Kambe's coupling scheme for a Heisenberg magnet on a graph of seven sites and 15 bonds

Site i has spin sᵢ and spin vector Sᵢ (ħ = 1). Find the lowest eigenvalue E₀, and the fields h at which the magnetization jumps when −hΣᵢ Sᵢᶻ is added, for
  (a) H = −S₁·S₂ − S₁·S₃ + 2S₁·S₆ + 2S₁·S₇ + 4S₂·S₃ + 2S₂·S₆ + 2S₂·S₇ + 2S₃·S₆ + 2S₃·S₇ + 2S₄·S₅ + 2S₄·S₆ + 2S₄·S₇ + 2S₅·S₆ + 2S₅·S₇ + 5S₆·S₇, with all spins 1/2
  (b) H = −S₁·S₂ − S₁·S₃ + S₁·S₆ + S₁·S₇ + 6S₂·S₃ + S₂·S₆ + S₂·S₇ + S₃·S₆ + S₃·S₇ − S₄·S₅ + S₄·S₆ + S₄·S₇ + S₅·S₆ + S₅·S₇ + 6S₆·S₇, with spin 1 on sites 1, 2, 3, 4 and 5; 1/2 on sites 6 and 7
  (c) H = 4S₁·S₂ + 4S₁·S₃ + 3S₁·S₆ + 3S₁·S₇ + 5S₂·S₃ + 3S₂·S₆ + 3S₂·S₇ + 3S₃·S₆ + 3S₃·S₇ + S₄·S₅ + 3S₄·S₆ + 3S₄·S₇ + 3S₅·S₆ + 3S₅·S₇ + 2S₆·S₇, with all spins 1

(a) Let A = S₂ + S₃, B = S₁ + A, C = S₄ + S₅, D = B + C, F = S₆ + S₇, S = D + F. Then
  H = 4S₂·S₃ − S₁·A + 2S₄·S₅ + 5S₆·S₇ + 2D·F = (5/2)A² − (1/2)B² + C² − D² + (3/2)F² + S² − 63/8.
These squares commute, a group of spin p has the square p(p + 1), and only the triangle rule ties their spins. For each spin of each group, keep the least sum of the terms within it, with the spins of its two parts that reach it:
  For A, spin 0 gives 0; 1 gives 5
  For B, spin 1/2 from (1/2, 0) gives −3/8; 3/2 from (1/2, 1) gives 5 − 15/8 = 25/8
  For C, spin 0 gives 0; 1 gives 2
  For D, spin 1/2 from (1/2, 0) gives −3/8 − 3/4 = −9/8; 3/2 from (1/2, 1) gives −3/8 + 2 − 15/4 = −17/8; 5/2 from (3/2, 1) gives 25/8 + 2 − 35/4 = −29/8
  For F, spin 0 gives 0; 1 gives 3
  For S, spin 1/2 from (1/2, 0) gives −9/8 + 3/4 = −3/8; 3/2 from (3/2, 0) gives −17/8 + 15/4 = 13/8; 5/2 from (5/2, 0) gives −29/8 + 35/4 = 41/8; 7/2 from (5/2, 1) gives −29/8 + 3 + 63/4 = 121/8

So E₀ = −3/8 − 63/8 = −33/4, at total spin 1/2. Minimizing each square separately would give −71/4, 115% too low. The slopes of the lower convex hull of the last line are the fields: the magnetization jumps to 3/2 at h = 2, to 5/2 at h = 7/2 and to 7/2 at h = 10.

(b) With the same groups,
  H = 6S₂·S₃ − S₁·A − S₄·S₅ + 6S₆·S₇ + D·F = (7/2)A² − (1/2)B² − (1/2)C² − (1/2)D² + (5/2)F² + (1/2)S² − 27/2.
The least partial sums are
  For A, spin 0 gives 0; 1 gives 7; 2 gives 21
  For B, spin 0 from (1, 1) gives 7; 1 from (1, 0) gives −1; 2 from (1, 1) gives 7 − 3 = 4; 3 from (1, 2) gives 21 − 6 = 15
  For C, spin 0 gives 0; 1 gives −1; 2 gives −3
  For D, spin 0 from (1, 1) gives −1 − 1 = −2; 1 from (1, 2) gives −1 − 3 − 1 = −5; 2 from (1, 2) gives −1 − 3 − 3 = −7; 3 from (1, 2) gives −1 − 3 − 6 = −10; 4 from (2, 2) gives 4 − 3 − 10 = −9; 5 from (3, 2) gives 15 − 3 − 15 = −3
  For F, spin 0 gives 0; 1 gives 5
  For S, spin 0 from (0, 0) gives −2; 1 from (1, 0) gives −5 + 1 = −4; 2 from (2, 0) gives −7 + 3 = −4; 3 from (3, 0) gives −10 + 6 = −4; 4 from (4, 0) gives −9 + 10 = 1; 5 from (4, 1) gives −9 + 5 + 15 = 11; 6 from (5, 1) gives −3 + 5 + 21 = 23

So E₀ = −4 − 27/2 = −35/2, at total spin 1, 2 or 3. Minimizing each square separately would give −75/2, 114% too low. The magnetization jumps to 4 at h = 5, to 5 at h = 10 and to 6 at h = 12.

(c) With the same groups,
  H = 5S₂·S₃ + 4S₁·A + S₄·S₅ + 2S₆·S₇ + 3D·F = (1/2)A² + 2B² + (1/2)C² − (3/2)D² − (1/2)F² + (3/2)S² − 20.
The least partial sums are
  For A, spin 0 gives 0; 1 gives 1; 2 gives 3
  For B, spin 0 from (1, 1) gives 1; 1 from (1, 0) gives 4; 2 from (1, 1) gives 1 + 12 = 13; 3 from (1, 2) gives 3 + 24 = 27
  For C, spin 0 gives 0; 1 gives 1; 2 gives 3
  For D, spin 0 from (0, 0) gives 1; 1 from (0, 1) gives 1 + 1 − 3 = −1; 2 from (0, 2) gives 1 + 3 − 9 = −5; 3 from (1, 2) gives 4 + 3 − 18 = −11; 4 from (2, 2) gives 13 + 3 − 30 = −14; 5 from (3, 2) gives 27 + 3 − 45 = −15
  For F, spin 0 gives 0; 1 gives −1; 2 gives −3
  For S, spin 0 from (2, 2) gives −5 − 3 = −8; 1 from (3, 2) gives −11 − 3 + 3 = −11; 2 from (4, 2) gives −14 − 3 + 9 = −8; 3 from (5, 2) gives −15 − 3 + 18 = 0; 4 from (5, 2) gives −15 − 3 + 30 = 12; 5 from (5, 2) gives −15 − 3 + 45 = 27; 6 from (5, 2) gives −15 − 3 + 63 = 45; 7 from (5, 2) gives −15 − 3 + 84 = 66

So E₀ = −11 − 20 = −31, at total spin 1. Minimizing each square separately would give −68, 119% too low. The magnetization jumps to 2 at h = 3, to 3 at h = 8, to 4 at h = 12, to 5 at h = 15, to 6 at h = 18 and to 7 at h = 21.